Choosing moments to bound the energy of a C₁₄H₁₄ non-Kekulé diradical with one hexagon in the Pariser–Parr–Pople model

The molecule is C₁₄H₁₄, with the SMILES [CH2]C(=C)c1ccc(C=C)c(C([CH2])=C)c1. Its 14 carbons, numbered in that order, have one π orbital each, and the 14 bonds are 1–2–3, 4–5–6–7–8–9, 10–11–12, 2–4, 4–14, 7–10, 10–14 and 11–13. The Hamiltonian is H = −t Σ hᵢⱼ + U Σ nᵢ↑nᵢ↓ + Σ Vᵢⱼ(nᵢ − 1)(nⱼ − 1), where hᵢⱼ = Σσ (c†ᵢσ cⱼσ + h.c.) hops along a bond. Here t = 2.4 eV and U = 11.26 eV. The geometry is idealized as flat, with bonds of 1.4 Å, regular rings, radial bonds from the rings and 120° angles in the chains; 1–2–4–5, 10–7–8–9 and 7–10–11–13 are trans. The last sum has each pair of atoms once. At r Å apart, Vᵢⱼ is Ohno's form U/√(1 + (Ur/14.4)²) rounded to 0.01 eV, which at the shortest distances gives 7.59 eV at 1.40 Å, 5.25 eV at 2.425 Å and 4.68 eV at 2.80 Å.

E₀ is the lowest energy of this finite lattice model with 14 π electrons. Which of 12 families of constraints raise a lower bound on it most cheaply?

Bounds are rounded outwards (lower ones down, upper ones up), and in the table of candidates, shares between 1.5% and 2% are rounded down. Unless stated otherwise, gaps and percentages come from the printed numbers.

The Hückel levels are ±5.644, ±4.529, ±3.804, ±2.764, ±2.064, ±1.378 and 0 (twice) eV, so 14 free electrons leave an open shell, with two in the two orbitals at 0 eV, at a total of −40.37 eV. With the interaction, the best determinant found, with Sᶻ = 1, gives E₀ ≤ −27.361 eV, and a matrix-product state of bond dimension 200 gives E₀ ≤ −29.062 eV. Their difference, 1.701 eV, serves as the correlation energy.

A ground state makes the matrix ⟨A†B⟩ positive semidefinite for A, B in any list of operators, and has ⟨A†(Σnᵢ − 14)⟩ = 0, so the least ⟨H⟩ under these conditions is a lower bound. The first list has 1, cᵢσ, nᵢ, nᵢ↑nᵢ↓, cᵢ↑cᵢ↓, the spins Sᵢ and their adjoints. Averaging over spin rotations and particle–hole conjugation leaves 426 unknown moments, and the bound is −40.367 eV, which up to rounding is no better than dropping the interaction. No state has the optimal moments found. They make atom 11 empty, single and double with probabilities p₀ = 0.000, p₁ = 1.000 and p₂ = 0.000, for which Cauchy–Schwarz limits √(⟨h₁₀,₁₁⟩² + ⟨h₁₁,₁₂⟩² + ⟨h₁₁,₁₃⟩²) to √(8p₁)(√p₀ + √p₂) = 0.00, yet they have √(0.718² + 1.317² + 1.317²) = 2.00.

At atom 2 the equations of motion are
  [c₂↑, H] = −2.4c₁↑ − 2.4c₃↑ − 2.4c₄↑ + 11.26n₂↓c₂↑ + φc₂↑,
  [n₂↓c₂↑, H] = 11.26n₂↓c₂↑ + φn₂↓c₂↑ − 2.4(n₂↓c₁↑ − S⁻₂c₁↓ + c†₁↓c₂↑c₂↓) − 2.4(n₂↓c₃↑ − S⁻₂c₃↓ + c†₃↓c₂↑c₂↓) − 2.4(n₂↓c₄↑ − S⁻₂c₄↓ + c†₄↓c₂↑c₂↓),
where φ = 7.59(n₁ − 1) + 7.59(n₃ − 1) + 7.59(n₄ − 1) + 5.25(n₅ − 1) + … is the potential of the other atoms.
They suggest some of these 12 candidates, each taken together with adjoints, spin-rotated images and i ↔ j:
- Hubbard operators: nᵢ↓cᵢ↑ on the 14 atoms
- bond hops: c†ᵢσ cⱼσ′ on the 14 bonds
- bond pairs: cᵢσ cⱼσ′ on the 14 bonds
- spin-dressed electrons: Sᶻᵢcⱼ↑ + S⁻ᵢcⱼ↓ on the 14 bonds
- charge-dressed electrons: nᵢcⱼ↑ on the 14 bonds
- pair-dressed holes: c†ⱼ↓cᵢ↑cᵢ↓ on the 14 bonds
- spin-3/2 operators: S⁺ᵢcⱼ↓ on the 14 bonds
- exchange operators: Sᵢ·Sⱼ on the 14 bonds
- distant spin dressings: Sᶻᵢcₖ↑ + S⁻ᵢcₖ↓ on the 19 pairs i, k two bonds apart
- distant hops: c†ᵢσ cₖσ′ on the 19 pairs i, k two bonds apart
- two-site density matrices: ρ ⪰ 0 on the 14 bonds
- three-site density matrices: ρ ⪰ 0 on the 19 connected triples

Each round tries every candidate left. The table gives the share of the remaining gap that it closes, and in brackets the moments that it adds. Of those that close at least 2% and a third of the round's largest share, the best per added moment is kept. A row ends when its family is kept. We stop after six rounds. Figures for sets whose bounds aren't printed use unrounded values.

candidate | round 1 | round 2 | round 3 | round 4 | round 5 | round 6
Hubbard operators | 50% (134)
bond hops | 80% (513) | 64% (513)
bond pairs | 28% (182) | 0% (182) | 12% (144) | 23% (144) | 14% (144)
spin-dressed electrons | 0% (345) | 12% (499) | 24% (480)
charge-dressed electrons | 41% (345) | 48% (499) | 22% (480) | 34% (768) | 31% (768) | 28% (768)
pair-dressed holes | 29% (312) | 1.7% (480) | 9% (442) | 37% (768) | 29% (768) | 19% (768)
spin-3/2 operators | 0% (215) | 0% (201) | 0% (182) | 0.1% (144) | 0.4% (144) | 1% (144)
exchange operators | 0% (259) | 0% (259) | 1% (441) | 1% (403) | 0.1% (403) | 1% (403)
distant spin dressings | 0% (545) | 16% (767) | 23% (767) | 8% (1185) | 9% (1185) | 12% (1185)
distant hops | 0% (1089) | <0.1% (1051) | 42% (961) | 38% (915) | 35% (915) | 32% (863)
two-site density matrices | 24% (14) | 5% (0) | 4% (0) | 13% (0)
three-site density matrices | 52% (698) | 34% (646) | 27% (551) | 38% (475) | 29% (475) | 22% (475)

round | added | moments | largest block | seconds for the kept set | E₀ ≥ | gap/correlation energy
1 | Hubbard operators | 560 | 28 | 0.2 | −34.672 | 330%
2 | bond hops | 1073 | 29 | 0.9 | −31.103 | 120%
3 | spin-dressed electrons | 1553 | 56 | 2.3 | −30.610 | 91%
4 | two-site density matrices | 1553 | 56 | 2.8 | −30.416 | 80%
5 | bond pairs | 1697 | 56 | 3.2 | −30.232 | 69%
6 | three-site density matrices | 2172 | 56 | 9.2 | −29.978 | 54%

The distant spin dressings work together with the Hubbard operators: they raise the bound by under 0.001 eV in round 1, but by 0.899 eV in round 2. Once the bond hops are in, the gain from charge-dressed electrons falls from 2.683 eV to 0.448 eV. Leaving one family out of the final set multiplies its gap by 1.11 (Hubbard operators), 3.1 (bond hops), 1.60 (spin-dressed electrons), 1.00 (two-site density matrices), 1.05 (bond pairs) and 1.28 (three-site density matrices).

Here are some uncertified moments of the optima found, beside the trial state's. Some spin correlations are left out.

moment | round 1 | round 2 | round 6 | trial state
⟨n₁↑n₁↓⟩ | 0.087 | 0.101 | 0.110 | 0.112
⟨n₂↑n₂↓⟩ | 0.223 | 0.203 | 0.202 | 0.200
⟨n₃↑n₃↓⟩ | 0.089 | 0.102 | 0.110 | 0.112
⟨n₄↑n₄↓⟩ | 0.225 | 0.194 | 0.213 | 0.209
⟨n₅↑n₅↓⟩ | 0.200 | 0.185 | 0.196 | 0.200
⟨h₁₂⟩ | 1.266 | 1.262 | 1.233 | 1.254
⟨h₂₃⟩ | 1.271 | 1.265 | 1.230 | 1.254
⟨h₂₄⟩ | 0.765 | 0.780 | 0.716 | 0.603
⟨h₄₅⟩ | 1.179 | 1.171 | 1.172 | 1.203
⟨h₄,₁₄⟩ | 1.223 | 1.210 | 1.218 | 1.222
⟨S₁·S₂⟩ | – | – | −0.257 | −0.263
⟨S₂·S₃⟩ | – | – | −0.256 | −0.263
⟨S₂·S₄⟩ | – | – | −0.080 | −0.051
⟨S₄·S₅⟩ | – | – | −0.194 | −0.197

The mean occupations per one-electron orbital, each rounded on its own, are:

level | round 1 | round 2 | round 6 | trial state
−5.644 | 1.998 | 1.993 | 1.981 | 1.981
−4.529 | 1.994 | 1.987 | 1.969 | 1.958
−3.804 | 1.991 | 1.981 | 1.959 | 1.948
−2.764 | 1.975 | 1.962 | 1.942 | 1.931
−2.064 | 1.960 | 1.942 | 1.936 | 1.920
−1.378 | 1.877 | 1.885 | 1.890 | 1.888
0.000 | 1.000 | 1.000 | 1.000 | 1.000
1.378 | 0.123 | 0.115 | 0.110 | 0.112
2.064 | 0.040 | 0.058 | 0.064 | 0.080
2.764 | 0.025 | 0.038 | 0.058 | 0.069
3.804 | 0.009 | 0.019 | 0.041 | 0.052
4.529 | 0.006 | 0.013 | 0.031 | 0.042
5.644 | 0.002 | 0.007 | 0.019 | 0.019

With the multipliers checked in interval arithmetic, the families kept give −29.978 ≤ E₀ ≤ −29.062 eV. For the plain Hubbard model on the same graph, in units of t, here is the bracket with the first list and Hubbard operators, and the share of it that one more family closes.

model | Hubbard, U = 1t | Hubbard, U = 2t | Hubbard, U = 4t
E₀ ≤ | −13.328 | −11.353 | −7.806
E₀ ≥ | −14.148 | −12.061 | −9.126
bond hops | 1% | 7% | 9%
bond pairs | 0% | 0% | 0%
spin-dressed electrons | 25% | 60% | 55%
charge-dressed electrons | 6% | 19% | 19%
pair-dressed holes | 5% | 10% | 7%
spin-3/2 operators | 0% | 0% | 0%
exchange operators | 0% | 0% | 0%
distant spin dressings | 24% | 49% | 31%
distant hops | 0% | 0% | 0%
two-site density matrices | 0% | 0% | 0%
three-site density matrices | 19% | 36% | 30%